Frustration among 13 commuting Pauli strings on six qubits

Each site has a spin ½ with Pauli matrices X, Y, Z, and a string is a product of these. Using the relations among its commuting terms, find the lowest eigenvalue E₀ of
  (a) H = −2Y₁Y₂Z₄ + 2Y₁Y₃X₅ − X₁Y₄Y₅ − 2X₃Y₅Y₆ − Z₄X₅Z₆ + Z₁X₂X₃Z₄ − Z₁Z₂Z₃X₅ − X₁Z₂Y₅Y₆ + 2Y₁Y₃Z₄Z₆ + 2X₂Y₃Y₄X₆ + Y₂Z₃Y₅X₆ − 2Z₂X₄X₅X₆ + 2X₃Z₄Z₅X₆
  (b) H = −3Z₁Z₂Z₃ − 3Y₁X₂X₄ + 4Z₁Y₄Y₅ − 3X₂Y₃Z₆ − 5Z₂Y₄Y₆ − 3Z₃Y₅Y₆ + 2X₄Z₅Z₆ + 4X₁Z₂X₃Z₅ − 2Y₁Y₂Z₄Y₆ − 4Y₁X₂Z₅Z₆ + 5X₁Y₂X₅X₆ − 2Y₁X₃X₅Y₆ − 4Y₂X₃Z₄X₅
  (c) H = −2X₁X₂Z₃ − 5Y₁Y₂Z₄ − 5Y₁X₃Z₅ + 4X₁Y₄X₅ − 5Y₂X₃Z₆ − 3Z₃X₅Y₆ − 2Z₁Z₂Z₃Z₄ + 4Z₁Z₂Y₅X₆ − 5Z₁Y₃X₄X₆ + 2X₁Z₃Y₄Y₆ + 4X₁X₄Y₅Z₆ − 4Y₂X₃Z₄Z₅ + 5Z₂X₃Y₄X₆

(a) Give each string the sign that H favours: g₁ = Y₁Y₂Z₄, g₂ = −Y₁Y₃X₅, g₃ = X₁Y₄Y₅, g₄ = X₃Y₅Y₆, g₅ = Z₄X₅Z₆, g₆ = −Z₁X₂X₃Z₄, g₇ = Z₁Z₂Z₃X₅, g₈ = X₁Z₂Y₅Y₆, g₉ = −Y₁Y₃Z₄Z₆, g₁₀ = −X₂Y₃Y₄X₆, g₁₁ = −Y₂Z₃Y₅X₆, g₁₂ = Z₂X₄X₅X₆, g₁₃ = −X₃Z₄Z₅X₆. With the projectors uₖ = (1 − gₖ)/2,
  H = −20 + 4u₁ + 4u₂ + 2u₃ + 4u₄ + 2u₅ + 2u₆ + 2u₇ + 2u₈ + 4u₉ + 4u₁₀ + 2u₁₁ + 4u₁₂ + 4u₁₃.

Where a product is −1, at least one factor is −1. Among the frustrated products are
  g₄g₅g₁₃ = (X₃Z₄Z₅X₆)(−X₃Z₄Z₅X₆) = −1, so u₄ + u₅ + u₁₃ ≥ 1
  g₁g₂g₆g₇ = (−Y₂Y₃Z₄X₅)(−Z₁X₂X₃Z₄)(Z₁Z₂Z₃X₅) = (−Z₁Z₂Z₃X₅)(Z₁Z₂Z₃X₅) = −1, so u₁ + u₂ + u₆ + u₇ ≥ 1
  g₁g₂g₁₀g₁₂ = (−Y₂Y₃Z₄X₅)(−X₂Y₃Y₄X₆)(Z₂X₄X₅X₆) = (−Z₂X₄X₅X₆)(Z₂X₄X₅X₆) = −1, so u₁ + u₂ + u₁₀ + u₁₂ ≥ 1
  g₁g₄g₉g₁₁ = (Y₁Y₂X₃Z₄Y₅Y₆)(−Y₁Y₃Z₄Z₆)(−Y₂Z₃Y₅X₆) = (Y₂Z₃Y₅X₆)(−Y₂Z₃Y₅X₆) = −1, so u₁ + u₄ + u₉ + u₁₁ ≥ 1
  g₇g₈g₉g₁₃ = (−Y₁Z₃Z₅Y₆)(−Y₁Y₃Z₄Z₆)(−X₃Z₄Z₅X₆) = (X₃Z₄Z₅X₆)(−X₃Z₄Z₅X₆) = −1, so u₇ + u₈ + u₉ + u₁₃ ≥ 1
  g₁₀g₁₁g₁₂g₁₃ = (−Z₂X₃Y₄Y₅)(Z₂X₄X₅X₆)(−X₃Z₄Z₅X₆) = (X₃Z₄Z₅X₆)(−X₃Z₄Z₅X₆) = −1, so u₁₀ + u₁₁ + u₁₂ + u₁₃ ≥ 1
  g₂g₃g₈g₉g₁₂ = (−Z₁Y₃Y₄Z₅)(X₁Z₂Y₅Y₆)(−Y₁Y₃Z₄Z₆)(Z₂X₄X₅X₆) = (−Y₁Z₂Y₃Y₄X₅Y₆)(−Y₁Y₃Z₄Z₆)(Z₂X₄X₅X₆) = (−Z₂X₄X₅X₆)(Z₂X₄X₅X₆) = −1, so u₂ + u₃ + u₈ + u₉ + u₁₂ ≥ 1
  g₃g₄g₆g₉g₁₀ = (X₁X₃Y₄Y₆)(−Z₁X₂X₃Z₄)(−Y₁Y₃Z₄Z₆)(−X₂Y₃Y₄X₆) = (−Y₁X₂X₄Y₆)(−Y₁Y₃Z₄Z₆)(−X₂Y₃Y₄X₆) = (X₂Y₃Y₄X₆)(−X₂Y₃Y₄X₆) = −1, so u₃ + u₄ + u₆ + u₉ + u₁₀ ≥ 1
With weights 2, 1, 2, 1, 1, 1, 1 and 1 they add up to 4u₁ + 4u₂ + 2u₃ + 4u₄ + 2u₅ + 2u₆ + 2u₇ + 2u₈ + 4u₉ + 4u₁₀ + 2u₁₁ + 4u₁₂ + 4u₁₃ ≥ 10. No coefficient exceeds H's, so E₀ ≥ −20 + 10 = −10.

The strings g₁, g₂, g₃, g₄, g₅ and g₆ are independent, so some state has g₁ = g₂ = g₃ = g₅ = g₆ = 1, g₄ = −1. In it
  g₇ = −g₁g₂g₆ = −1
  g₈ = −g₁g₄g₆ = 1
  g₉ = g₂g₅ = 1
  g₁₀ = −g₂g₃g₄g₅g₆ = 1
  g₁₁ = −g₁g₂g₄g₅ = 1
  g₁₂ = g₁g₃g₄g₅g₆ = −1
  g₁₃ = −g₄g₅ = 1
It pays for g₄, g₇ and g₁₂, and has energy −20 + 4 + 2 + 4 = −10. The bounds meet, so E₀ = −10.

(b) Let g₁ = Z₁Z₂Z₃, g₂ = Y₁X₂X₄, g₃ = −Z₁Y₄Y₅, g₄ = X₂Y₃Z₆, g₅ = Z₂Y₄Y₆, g₆ = Z₃Y₅Y₆, g₇ = −X₄Z₅Z₆, g₈ = −X₁Z₂X₃Z₅, g₉ = Y₁Y₂Z₄Y₆, g₁₀ = Y₁X₂Z₅Z₆, g₁₁ = −X₁Y₂X₅X₆, g₁₂ = Y₁X₃X₅Y₆, g₁₃ = Y₂X₃Z₄X₅. Then
  H = −44 + 6u₁ + 6u₂ + 8u₃ + 6u₄ + 10u₅ + 6u₆ + 4u₇ + 8u₈ + 4u₉ + 8u₁₀ + 10u₁₁ + 4u₁₂ + 8u₁₃.

Among the frustrated products are
  g₂g₇g₁₀ = (−Y₁X₂Z₅Z₆)(Y₁X₂Z₅Z₆) = −1, so u₂ + u₇ + u₁₀ ≥ 1
  g₁g₃g₅g₆ = (−Z₂Z₃Y₄Y₅)(Z₂Y₄Y₆)(Z₃Y₅Y₆) = (−Z₃Y₅Y₆)(Z₃Y₅Y₆) = −1, so u₁ + u₃ + u₅ + u₆ ≥ 1
  g₃g₅g₈g₁₂ = (−Z₁Z₂Y₅Y₆)(−X₁Z₂X₃Z₅)(Y₁X₃X₅Y₆) = (−Y₁X₃X₅Y₆)(Y₁X₃X₅Y₆) = −1, so u₃ + u₅ + u₈ + u₁₂ ≥ 1
With weights 4, 4 and 4 they add up to 4u₁ + 4u₂ + 8u₃ + 8u₅ + 4u₆ + 4u₇ + 4u₈ + 4u₁₀ + 4u₁₂ ≥ 12, so E₀ ≥ −44 + 12 = −32.

The strings g₁, g₂, g₃, g₄, g₅ and g₇ are independent, so some state has g₁ = g₂ = g₄ = g₅ = 1, g₃ = g₇ = −1. In it
  g₆ = −g₁g₃g₅ = 1
  g₈ = −g₁g₂g₄g₇ = 1
  g₉ = g₂g₅ = 1
  g₁₀ = −g₂g₇ = 1
  g₁₁ = g₂g₃g₅g₇ = 1
  g₁₂ = g₁g₂g₃g₄g₅g₇ = 1
  g₁₃ = g₁g₃g₄g₇ = 1
It pays for g₃ and g₇, and has energy −44 + 8 + 4 = −32. The bounds meet, so E₀ = −32.

(c) Let g₁ = X₁X₂Z₃, g₂ = Y₁Y₂Z₄, g₃ = Y₁X₃Z₅, g₄ = −X₁Y₄X₅, g₅ = Y₂X₃Z₆, g₆ = Z₃X₅Y₆, g₇ = Z₁Z₂Z₃Z₄, g₈ = −Z₁Z₂Y₅X₆, g₉ = Z₁Y₃X₄X₆, g₁₀ = −X₁Z₃Y₄Y₆, g₁₁ = −X₁X₄Y₅Z₆, g₁₂ = Y₂X₃Z₄Z₅, g₁₃ = −Z₂X₃Y₄X₆. Then
  H = −50 + 4u₁ + 10u₂ + 10u₃ + 8u₄ + 10u₅ + 6u₆ + 4u₇ + 8u₈ + 10u₉ + 4u₁₀ + 8u₁₁ + 8u₁₂ + 10u₁₃.

Among the frustrated products are
  g₁g₂g₇ = (−Z₁Z₂Z₃Z₄)(Z₁Z₂Z₃Z₄) = −1, so u₁ + u₂ + u₇ ≥ 1
  g₇g₉g₁₃ = (Z₂X₃Y₄X₆)(−Z₂X₃Y₄X₆) = −1, so u₇ + u₉ + u₁₃ ≥ 1
  g₁g₅g₁₀g₁₃ = (−X₁Z₂Y₃Z₆)(−X₁Z₃Y₄Y₆)(−Z₂X₃Y₄X₆) = (Z₂X₃Y₄X₆)(−Z₂X₃Y₄X₆) = −1, so u₁ + u₅ + u₁₀ + u₁₃ ≥ 1
  g₂g₅g₉g₁₀ = (Y₁X₃Z₄Z₆)(Z₁Y₃X₄X₆)(−X₁Z₃Y₄Y₆) = (X₁Z₃Y₄Y₆)(−X₁Z₃Y₄Y₆) = −1, so u₂ + u₅ + u₉ + u₁₀ ≥ 1
  g₃g₄g₈g₁₃ = (−Z₁X₃Y₄Y₅)(−Z₁Z₂Y₅X₆)(−Z₂X₃Y₄X₆) = (Z₂X₃Y₄X₆)(−Z₂X₃Y₄X₆) = −1, so u₃ + u₄ + u₈ + u₁₃ ≥ 1
  g₃g₆g₉g₁₁ = (Y₁Y₃Y₅Y₆)(Z₁Y₃X₄X₆)(−X₁X₄Y₅Z₆) = (X₁X₄Y₅Z₆)(−X₁X₄Y₅Z₆) = −1, so u₃ + u₆ + u₉ + u₁₁ ≥ 1
  g₂g₄g₈g₁₂g₁₃ = (Z₁Y₂X₄X₅)(−Z₁Z₂Y₅X₆)(Y₂X₃Z₄Z₅)(−Z₂X₃Y₄X₆) = (X₂X₄Z₅X₆)(Y₂X₃Z₄Z₅)(−Z₂X₃Y₄X₆) = (Z₂X₃Y₄X₆)(−Z₂X₃Y₄X₆) = −1, so u₂ + u₄ + u₈ + u₁₂ + u₁₃ ≥ 1
  g₂g₅g₈g₁₁g₁₃ = (Y₁X₃Z₄Z₆)(−Z₁Z₂Y₅X₆)(−X₁X₄Y₅Z₆)(−Z₂X₃Y₄X₆) = (X₁Z₂X₃Z₄Y₅Y₆)(−X₁X₄Y₅Z₆)(−Z₂X₃Y₄X₆) = (Z₂X₃Y₄X₆)(−Z₂X₃Y₄X₆) = −1, so u₂ + u₅ + u₈ + u₁₁ + u₁₃ ≥ 1
With weights 3, 1, 1, 3, 4, 6, 2 and 2 they add up to 4u₁ + 10u₂ + 10u₃ + 6u₄ + 6u₅ + 6u₆ + 4u₇ + 8u₈ + 10u₉ + 4u₁₀ + 8u₁₁ + 2u₁₂ + 10u₁₃ ≥ 22, so E₀ ≥ −50 + 22 = −28.

The strings g₁, g₂, g₃, g₄, g₅ and g₆ are independent, so some state has g₁ = g₂ = g₃ = g₄ = g₅ = 1, g₆ = −1. In it
  g₇ = −g₁g₂ = −1
  g₈ = g₁g₃g₅g₆ = −1
  g₉ = −g₂g₄g₅g₆ = 1
  g₁₀ = g₄g₆ = −1
  g₁₁ = g₂g₃g₄g₅ = 1
  g₁₂ = g₂g₃ = 1
  g₁₃ = −g₁g₄g₅g₆ = 1
It pays for g₆, g₇, g₈ and g₁₀, and has energy −50 + 6 + 4 + 8 + 4 = −28. The bounds meet, so E₀ = −28.